Building Bazley's bound for ¹A₁, ³T₂ and ¹T₂ in two electrons on four charges 3/4 (regular tetrahedron, R = 2.5 bohr)

Two electrons move in the continuum around fixed point charges: X(1), X(2), X(3) and X(4) form a regular tetrahedron of edge R, where R = 2.5. In atomic units Ĥ = h₁ + h₂ + 1/r₁₂, with h = −∇²/2 − (3/4)/r_X(1) − (3/4)/r_X(2) − (3/4)/r_X(3) − (3/4)/r_X(4). Energies omit the Coulomb energy among the centres, 6·(9/16)/2.5 = 1.35. The point group is Td, with X(1) at (0.88, 0.88, 0.88), X(2) at (−0.88, −0.88, 0.88), X(3) at (0.88, −0.88, −0.88) and X(4) at (−0.88, 0.88, −0.88). In each of the sectors ¹A₁ (totally symmetric), ³T₂ (transforming like z) and ¹T₂, the levels are E₀ ≤ E₁ ≤ …, with each multiplet counted once. Which configurations carry the lower bound on E₀?

Bounds are rounded outwards (lower ones down, upper ones up). Gaps and percentages come from the printed numbers.

The states of h below −0.229 are counted by the eigenvalues above 1 of its Birman–Schwinger kernel. Expanding that in 1540 Sturmians, with a bound on the rest, shows that eigenvalue number 30 is at most 0.93, so there are only 29: 4×a₁ + 6×t₂ + 2×e + t₁. Gaussian orbitals |i⟩ approximate those, and 2×a₁ + 2×t₂ + e more, marked °, allow for correlation. Bounds on their residuals prove h ≥ Σ eᵢ|i⟩⟨i| − 0.229(1 − P), where P projects on all 39. These are the main ones used below, with their radius about the centre of charge and their e:

orbital | √⟨r²⟩ | e
1a₁ | 1.75 | −1.3773
1t₂ | 2.41 | −0.9102
2a₁ | 4.05 | −0.5858
2t₂ | 3.83 | −0.5034
1e | 4.0 | −0.4738
3t₂ | 5.4 | −0.4186
3a₁ | 7.4 | −0.3199
6t₂ | 9.4 | −0.2446
5a₁° | 5.1 | −0.1503
8t₂° | 5.0 | −0.0410

Without repulsion a configuration has its bare energy, the sum of its e. A state with an electron outside P is only known to lie above −1.3773 − 0.229 = −1.6063, a ceiling on every bound from these orbitals. Bazley's projection restores part of the repulsion: by Cauchy–Schwarz, 1/r₁₂ is at least the operator that is (Q r₁₂ Q)⁻¹ on a set Q of configurations and 0 elsewhere, so that replacement lowers every level. A bound is set either by an eigenvalue of the matrix inside Q or by something left outside. Q starts from the lowest configuration. Each later step adds the lowest one outside if that holds the bound down, and otherwise the one that gains most at that step. The first few give a certificate: with their bare energies D on a diagonal and a rounded matrix M ≥ Q r₁₂ Q, completing squares in D + M⁻¹ − x leaves as many negative ones as there are eigenvalues below x. That is done with the exact M⁻¹ and shown rounded, without terms under 0.0005, and rounding M and x can leave it a little below the table's row for the same configurations. The conclusions use each table's last row, and not these short certificates.

¹A₁ has 6·7/2 (a₁⊗a₁) + 8·9/2 (t₂⊗t₂) + 3·4/2 (e⊗e) + 1·2/2 (t₁⊗t₁) = 64 configurations. From above, 64 correlated Gaussians give −2.2610, which leaves 0.4936 to recover from bare (1a₁)².

added to Q | its bare energy | bound set by | E₀ ≥ | recovered
(1a₁)² | −1.3773 − 1.3773 = −2.7546 | Q's matrix | −2.3154 | 89.0%
(1t₂)² | −0.9102 − 0.9102 = −1.8204 | Q's matrix | −2.2992 | 92.3%
1a₁ 2a₁ | −1.3773 − 0.5858 = −1.9631 | Q's matrix | −2.2912 | 93.9%
1a₁ 5a₁° | −1.3773 − 0.1503 = −1.5276 | Q's matrix | −2.2880 | 94.5%
1a₁ 3a₁ | −1.3773 − 0.3199 = −1.6972 | Q's matrix | −2.2841 | 95.3%
1t₂ 3t₂ | −0.9102 − 0.4186 = −1.3288 | Q's matrix | −2.2820 | 95.7%
1t₂ 8t₂° | −0.9102 − 0.0410 = −0.9512 | Q's matrix | −2.2796 | 96.2%
all 64 |  | Q's matrix | −2.2710 | 98.0%

For the first three, with x = −2.295:

rows of M | rows of M⁻¹, to four decimals | diagonal of D + M⁻¹ − x
2.29  −0.63  −0.59 | 0.4772  0.0934  0.0574 | 0.0176
−0.63  2.90  0.52 | 0.0934  0.3712  −0.0340 | 0.8458
−0.59  0.52  4.06 | 0.0574  −0.0340  0.2590 | 0.5909

The quadratic form is about 0.846(v₂ + 0.110v₁ − 0.040v₃)² + 0.590(v₃ + 0.104v₁)² + 0.0009v₁². Outside Q nothing is below 1a₁ 3a₁ at −1.6972, so E₀ ≥ −2.295, against the table's −2.2912.

³T₂ has 6·8 (a₁⊗t₂) + 8·7/2 (t₂⊗t₂) + 8·3 (t₂⊗e) + 8·1 (t₂⊗t₁) + 3·1 (e⊗t₁) = 111 configurations. From above, 128 correlated Gaussians give −1.9415, which leaves 0.3460 to recover from bare 1a₁ 1t₂.

added to Q | its bare energy | bound set by | E₀ ≥ | recovered
1a₁ 1t₂ | −1.3773 − 0.9102 = −2.2875 | Q's matrix | −1.9667 | 92.7%
1t₂ 2a₁ | −0.9102 − 0.5858 = −1.4960 | Q's matrix | −1.9618 | 94.1%
1a₁ 3t₂ | −1.3773 − 0.4186 = −1.7959 | Q's matrix | −1.9598 | 94.7%
1t₂ 2t₂ | −0.9102 − 0.5034 = −1.4136 | Q's matrix | −1.9578 | 95.3%
1a₁ 8t₂° | −1.3773 − 0.0410 = −1.4183 | Q's matrix | −1.9564 | 95.7%
1t₂ 5a₁° | −0.9102 − 0.1503 = −1.0605 | Q's matrix | −1.9551 | 96.1%
1t₂ 3a₁ | −0.9102 − 0.3199 = −1.2301 | Q's matrix | −1.9534 | 96.6%
all 111 |  | Q's matrix | −1.9447 | 99.1%

For the first three, with x = −1.962:

rows of M | rows of M⁻¹, to four decimals | diagonal of D + M⁻¹ − x
3.13  −0.56  −0.49 | 0.3308  0.0386  0.0280 | 0.0053
−0.56  4.55  0.34 | 0.0386  0.2253  −0.0108 | 0.6913
−0.49  0.34  5.32 | 0.0280  −0.0108  0.1912 | 0.3573

The quadratic form is about 0.691(v₂ + 0.056v₁ − 0.016v₃)² + 0.357(v₃ + 0.080v₁)² + 0.0008v₁². Outside Q nothing is below 1a₁ 2t₂ at −1.8807, so E₀ ≥ −1.962, against the table's −1.9598.

¹T₂ has 6·8 (a₁⊗t₂) + 8·9/2 (t₂⊗t₂) + 8·3 (t₂⊗e) + 8·1 (t₂⊗t₁) + 3·1 (e⊗t₁) + 1·2/2 (t₁⊗t₁) = 120 configurations. From above, 128 correlated Gaussians give −1.8291, which leaves 0.4584 to recover from bare 1a₁ 1t₂.

added to Q | its bare energy | bound set by | E₀ ≥ | recovered
1a₁ 1t₂ | −1.3773 − 0.9102 = −2.2875 | 1a₁ 2t₂ | −1.8807 | 88.7%
1a₁ 2t₂ | −1.3773 − 0.5034 = −1.8807 | Q's matrix | −1.8681 | 91.5%
1t₂ 2t₂ | −0.9102 − 0.5034 = −1.4136 | Q's matrix | −1.8629 | 92.6%
1a₁ 8t₂° | −1.3773 − 0.0410 = −1.4183 | Q's matrix | −1.8595 | 93.4%
1a₁ 3t₂ | −1.3773 − 0.4186 = −1.7959 | Q's matrix | −1.8560 | 94.1%
1t₂ 1e | −0.9102 − 0.4738 = −1.3840 | Q's matrix | −1.8532 | 94.7%
1a₁ 6t₂ | −1.3773 − 0.2446 = −1.6219 | Q's matrix | −1.8510 | 95.2%
all 120 |  | Q's matrix | −1.8397 | 97.7%

For the first three, with x = −1.865:

rows of M | rows of M⁻¹, to four decimals | diagonal of D + M⁻¹ − x
2.39  −0.11  −0.42 | 0.4265  0.0086  0.0440 | 0.0040
−0.11  3.90  0.30 | 0.0086  0.2581  −0.0184 | 0.2424
−0.42  0.30  4.01 | 0.0440  −0.0184  0.2554 | 0.7068

The quadratic form is about 0.707(v₃ + 0.062v₁ − 0.026v₂)² + 0.242(v₂ + 0.040v₁)² + 0.0009v₁². Outside Q nothing is below (1t₂)² at −1.8204, so E₀ ≥ −1.865, against the table's −1.8629.

Taking out of the full Q every configuration with an orbital of one symmetry lowers the bounds by:

orbitals | ¹A₁ | ³T₂ | ¹T₂
a₁ | 0.4836 (to bare (1a₁)²) | 0.3428 (to bare 1a₁ 1t₂) | 0.4478 (to bare 1a₁ 1t₂)
t₂ | 0.0239 | 0.3428 (to bare 1a₁ 1t₂) | 0.4478 (to bare 1a₁ 1t₂)
e | 0.0008 | 0.0028 | 0.0060
t₁ | under 0.0001 | under 0.0001 | 0.0001

The full bounds took 40 s. In the vector that attains each (uncertified), the slack comes from the projected repulsion and from replacing h by e. Those two parts reach from the unrounded bound up to that vector's own true energy, and so need not add up to the gap to the Gaussians' upper bound. That gap is also given relative to the ionization energy (the ion's ground energy, from a separate trial function, less this level's upper bound: −1.377 + 2.261 = 0.884 for ¹A₁, −1.377 + 1.941 = 0.564 for ³T₂, −1.377 + 1.829 = 0.452 for ¹T₂).

sector | leading weights | true − projected repulsion | ⟨h₁ + h₂⟩ − bare | gap
¹A₁ | (1a₁)² 0.952, 1a₁ 2a₁ 0.021, (1t₂)² 0.019 | 0.4511 − 0.4391 = 0.0120 | 0.0008 | 0.0100 (1.1%)
³T₂ | 1a₁ 1t₂ 0.974, 1a₁ 3t₂ 0.011, 1t₂ 2a₁ 0.0053 | 0.3280 − 0.3251 = 0.0029 | 0.0008 | 0.0032 (0.57%)
¹T₂ | 1a₁ 1t₂ 0.891, 1a₁ 3t₂ 0.064, (1t₂)² 0.019 | 0.3992 − 0.3862 = 0.0130 | 0.0018 | 0.0106 (2.3%)